Five strictly correlated electrons in a harmonic wire

On a continuous line, ρ is the density of oscillator levels of unit length, occupied by 1 in n = 0, 1 in n = 1, 1 in n = 2, 1 in n = 3 and 1 in n = 4. Pairs at distance d repel with w = exp(−d/5)/d. V is the least mean repulsion of any plan, a joint distribution of the five positions with density ρ.

Bounds on the repulsion are rounded outwards (lower ones down, upper ones up), but the terms of a sum to the nearest. Gaps come from the printed numbers.

Let N(x) be the mean number to the left of x. For falling, convex w, Seidl's plan is optimal (Colombo, De Pascale and Di Marino): draw t uniformly from (0, 1), and put the electrons where N(x) = t, t + 1, t + 2, t + 3 and t + 4. It keeps the count in every interval as steady as whole numbers allow. Here the electrons' territories meet at x = −1.55, −0.50, 0.50 and 1.55.

To bound its energy, cut t into K equal slices. Since w is convex, a pair's mean repulsion in a slice is at least w at its mean distance (Jensen), and at most the chord of w there, drawn across all distances that the positions' ranges allow (w at the least, if they are unbounded). For K = 5, with the chords from unrounded positions:
t | ranges of the positions | mean positions | repulsion ≥ | ≤
0 to 0.2 | −∞ to −2.58, −1.55 to −1.32, −0.50 to −0.29, 0.50 to 0.71, 1.55 to 1.80 | −2.884, −1.435, −0.394, 0.604, 1.678 | 0.517 + 0.244 + 0.143 + 0.088 + 0.780 + 0.326 + 0.172 + 0.821 + 0.319 + 0.751 ≥ 4.16 | 4.71
0.2 to 0.4 | −2.58 to −2.28, −1.32 to −1.11, −0.29 to −0.09, 0.71 to 0.91, 1.80 to 2.04 | −2.43, −1.21, −0.19, 0.81, 1.92 | 0.642 + 0.285 + 0.161 + 0.096 + 0.799 + 0.331 + 0.171 + 0.819 + 0.311 + 0.722 ≥ 4.33 | 4.52
0.4 to 0.6 | −2.28 to −2.04, −1.11 to −0.91, −0.09 to 0.09, 0.91 to 1.11, 2.04 to 2.28 | −2.16, −1.01, 0.00, 1.01, 2.16 | 0.691 + 0.301 + 0.167 + 0.098 + 0.809 + 0.331 + 0.167 + 0.809 + 0.301 + 0.691 ≥ 4.36 | 4.53
0.6 to 0.8 | −2.04 to −1.80, −0.91 to −0.71, 0.09 to 0.29, 1.11 to 1.32, 2.28 to 2.58 | −1.92, −0.81, 0.19, 1.21, 2.43 | 0.722 + 0.311 + 0.171 + 0.096 + 0.819 + 0.331 + 0.161 + 0.799 + 0.285 + 0.642 ≥ 4.33 | 4.52
0.8 to 1 | −1.80 to −1.55, −0.71 to −0.50, 0.29 to 0.50, 1.32 to 1.55, 2.58 to ∞ | −1.678, −0.604, 0.394, 1.435, 2.884 | 0.751 + 0.319 + 0.172 + 0.088 + 0.821 + 0.326 + 0.143 + 0.780 + 0.244 + 0.517 ≥ 4.16 | 4.71

Averaging over the slices, with the last upper bound standing for V in gap/V:
K | V ≥ | V ≤ | gap/V | time
1 | 4.24 | no bound | – | 0.04 s
2 | 4.26 | 6.46 | 51% | 0.05 s
5 | 4.268 | 4.598 | 7.7% | 0.1 s
20 | 4.2768 | 4.3041 | 0.64% | 0.5 s
100 | 4.27775 | 4.27999 | 0.052% | 2 s
500 | 4.277855 | 4.278109 | 0.0059% | 12 s

The dual certificate is the Kantorovich potential u, whose slope at x is the leftward force from the other electrons when one is at x. With u(−∞) = 0, uncertified and from unrounded positions:
x | ρ | N(x) | the others | u′ | u
−3 | 0.20 | 0.053 | −1.5, −0.4, 0.6, 1.6 | 0.66 | 0.98
−2.5 | 0.61 | 0.249 | −1.3, −0.2, 0.8, 1.9 | 0.94 | 1.39
−2 | 0.85 | 0.634 | −0.9, 0.1, 1.1, 2.3 | 1.11 | 1.90
−1.5 | 0.83 | 1.045 | −3.0, −0.5, 0.5, 1.6 | 0.80 | 2.47
−1 | 1.0 | 1.509 | −2.1, 0.0, 1.0, 2.2 | 0.54 | 2.78
−0.5 | 0.94 | 1.999 | −1.6, 0.5, 1.6, 3.8 | 0.38 | 3.02
0 | 1.1 | 2.500 | −2.2, −1.0, 1.0, 2.2 | 0.00 | 3.07
0.5 | 0.94 | 3.001 | −3.8, −1.6, −0.5, 1.6 | −0.38 | 3.02
1 | 1.0 | 3.491 | −2.2, −1.0, 0.0, 2.1 | −0.54 | 2.78
1.5 | 0.83 | 3.955 | −1.6, −0.5, 0.5, 3.0 | −0.80 | 2.47
2 | 0.85 | 4.366 | −2.3, −1.1, −0.1, 0.9 | −1.11 | 1.90
2.5 | 0.61 | 4.751 | −1.9, −0.8, 0.2, 1.3 | −0.94 | 1.39
3 | 0.20 | 4.947 | −1.6, −0.6, 0.4, 1.5 | −0.66 | 0.98